Eight protons and nine neutrons in the 0g9/2 shell with an attraction in J = 4 pairs alone: bounds on the lowest T = 1/2 level

Eight protons and nine neutrons occupy one j = 9/2 orbit, a finite basis of 20 states. In MeV,
H = −n₄,
where n_J counts the pairs of angular momentum J = 0, …, 9 (isospin 1 for even J, 0 for odd). The lowest level thus has as many J = 4 pairs as its quantum numbers permit. Bound E, the lowest of the 25 levels with isospin T = 1/2 and any total spin I.

After allowing for any numerical error, bounds are rounded outwards (lower ones down, upper ones up). The percentage comes from the printed numbers.

⟨H⟩ depends only on the mean n_J ≥ 0, so minimizing it under any conditions that every state obeys bounds E from below. There are 17·16/2 = 136 pairs, so E ≥ 136·(−1) = −136. Written as a sum over pairs, T² fixes Y = n₀ + n₂ + n₄ + n₆ + n₈ at T(T + 1)/2 + 3·17·15/8 = 96. These sum rules give −96.000, at n₁ = 40 and n₄ = 96.

The square of the rank-k multipole operator (k = 1, …, 9) can't be negative. Recoupled into pairs, it is G_k = 17 + 2 Σ R_k(J) n_J ≥ 0, with R_k(J) = −10(−1)^J{9/2 9/2 J; 9/2 9/2 k} (a 6j symbol). The isovector one (k ≥ 1) is G′_k = 51 + 2 (Σ_(J even) − 3 Σ_(J odd)) R_k(J) n_J ≥ 0. The three holes form pairs too. In a channel of w = 2J + 1 (singlet) or 3(2J + 1) (triplet) states, reordering the operators counts h_J = n_J + w(1 − 2·17/20) ≥ 0 of them, so n₀ ≥ 21/10, n₁ ≥ 21/10, n₂ ≥ 21/2, n₃ ≥ 49/10, n₄ ≥ 189/10, n₅ ≥ 77/10, n₆ ≥ 273/10, n₇ ≥ 21/2, n₈ ≥ 357/10 and n₉ ≥ 133/10. The SO(5) quasi-spin Casimir gives n₀ = [(17 − v)(9 − v)/4 + t(t + 1) − 3/4]/10 at seniority v and reduced isospin t. State counting allows (v, t) = (1, 1/2) and (3, 1/2), with n₀ = 16/5 and 21/10, so n₀ ≤ 16/5.

Of these 29 inequalities the minimum violates 17. Each step imposes the violated one that raises the bound most. Only the closest runners-up are named, and bounds come from the unrounded minima.
1. Imposing n₈ ≥ 357/10 gives E ≥ −60.300, at n₁ = 40, n₄ = 603/10 and n₈ = 357/10. In its place, n₆ ≥ 273/10 would give −68.700, G₁ (which was −174) would give −80.784 and n₂ ≥ 21/2 would give −85.500.
2. Imposing n₆ ≥ 273/10 gives E ≥ −33.000, at n₁ = 40, n₄ = 33, n₆ = 273/10 and n₈ = 357/10. In its place, n₂ ≥ 21/2 would give −49.800, G₄ (which was −16) would give −54.789 and n₀ ≥ 21/10 would give −58.200.
3. Imposing n₂ ≥ 21/2 gives E ≥ −22.500, at n₁ = 40, n₂ = 21/2, n₄ = 45/2, n₆ = 273/10 and n₈ = 357/10. In its place, n₀ ≥ 21/10 would give −30.900.
4. Imposing n₀ ≥ 21/10 gives E ≥ −20.4000, at n₀ = 21/10, n₁ = 40, n₂ = 21/2, n₄ = 102/5, n₆ = 273/10 and n₈ = 357/10. In its place, n₃ ≥ 49/10 would give no gain.
5. Imposing n₃ ≥ 49/10 gains nothing, but moves the minimum to n₀ = 21/10, n₁ = 351/10, n₂ = 21/2, n₃ = 49/10, n₄ = 102/5, n₆ = 273/10 and n₈ = 357/10.
6. Imposing n₅ ≥ 77/10 gains nothing, but moves the minimum to n₀ = 21/10, n₁ = 137/5, n₂ = 21/2, n₃ = 49/10, n₄ = 102/5, n₅ = 77/10, n₆ = 273/10 and n₈ = 357/10.
7. Imposing n₇ ≥ 21/2 gains nothing, but moves the minimum to n₀ = 21/10, n₁ = 169/10, n₂ = 21/2, n₃ = 49/10, n₄ = 102/5, n₅ = 77/10, n₆ = 273/10, n₇ = 21/2 and n₈ = 357/10.
8. Imposing n₉ ≥ 133/10 gains nothing, but moves the minimum to n₀ = 21/10, n₁ = 18/5, n₂ = 21/2, n₃ = 49/10, n₄ = 102/5, n₅ = 77/10, n₆ = 273/10, n₇ = 21/2, n₈ = 357/10 and n₉ = 133/10.
9. G₁ = 17 − (198 n₀ + 190 n₁ + 174 n₂ + 150 n₃ + 118 n₄ + 78 n₅ + 30 n₆ − 26 n₇ − 90 n₈ − 162 n₉)/99 is −5/3 there. Imposing G₁ ≥ 0 gains nothing, but moves the minimum to n₀ = 21/10, n₁ ≈ 3.13, n₂ = 21/2, n₃ = 49/10, n₄ = 102/5, n₅ = 77/10, n₆ = 273/10, n₇ = 21/2, n₈ = 357/10 and n₉ ≈ 13.77.
Now all 29 hold, and n₉ ≥ 133/10 is no longer tight. The linear program's multipliers give a certificate, in which no term after the first is negative in this sector. Using Σ n_J = 136,
H = −20.4 + h₈ + h₆ + h₂ + h₀ − (Y − 96) ≥ −20.4.
Leaving out one group at a time, the linear program falls to −24.481 without the hole pairs, and can spare seniority, the G′_k, the even-rank G_k or the odd-rank G_k.

Trial states in this sector bound E from above. The one of seniority 1, with n_J ≈ 3.20, 2.18, 10.55, 5.09, 18.98, 8.00, 27.42, 10.91, 35.85, 13.82, gives E ≤ −18.981. The best T = 1/2 vector in 35 determinants (50 ms), with n_J ≈ 2.10, 2.10, 10.50, 4.90, 20.40, 9.20, 27.30, 10.50, 35.70, 13.30, gives E ≤ −20.3999. Before rounding, the best vector is within 10⁻⁶ MeV of the linear program (3 ms), so −20.4000 ≤ E ≤ −20.3999 MeV. The sum rules alone fell short by 6301% of the 1.1999 MeV of binding below −19.2000, the mean energy of all T = 1/2 states.

With eight protons, other numbers of neutrons and the least isospin that each allows, the lower bound and the upper one are:
neutrons | levels | linear program | E ≤
7 | 210 | −19.50 | −17.79
8 | 57 | −19.20 | −18.81
9 | 25 | −20.40 | −20.39
10 | 5 | −22.60 | −22.59
The second difference E(8) + E(10) − 2E(9) is therefore between −1.02 and −0.60 MeV. So E(9) lies above the mean of its neighbours.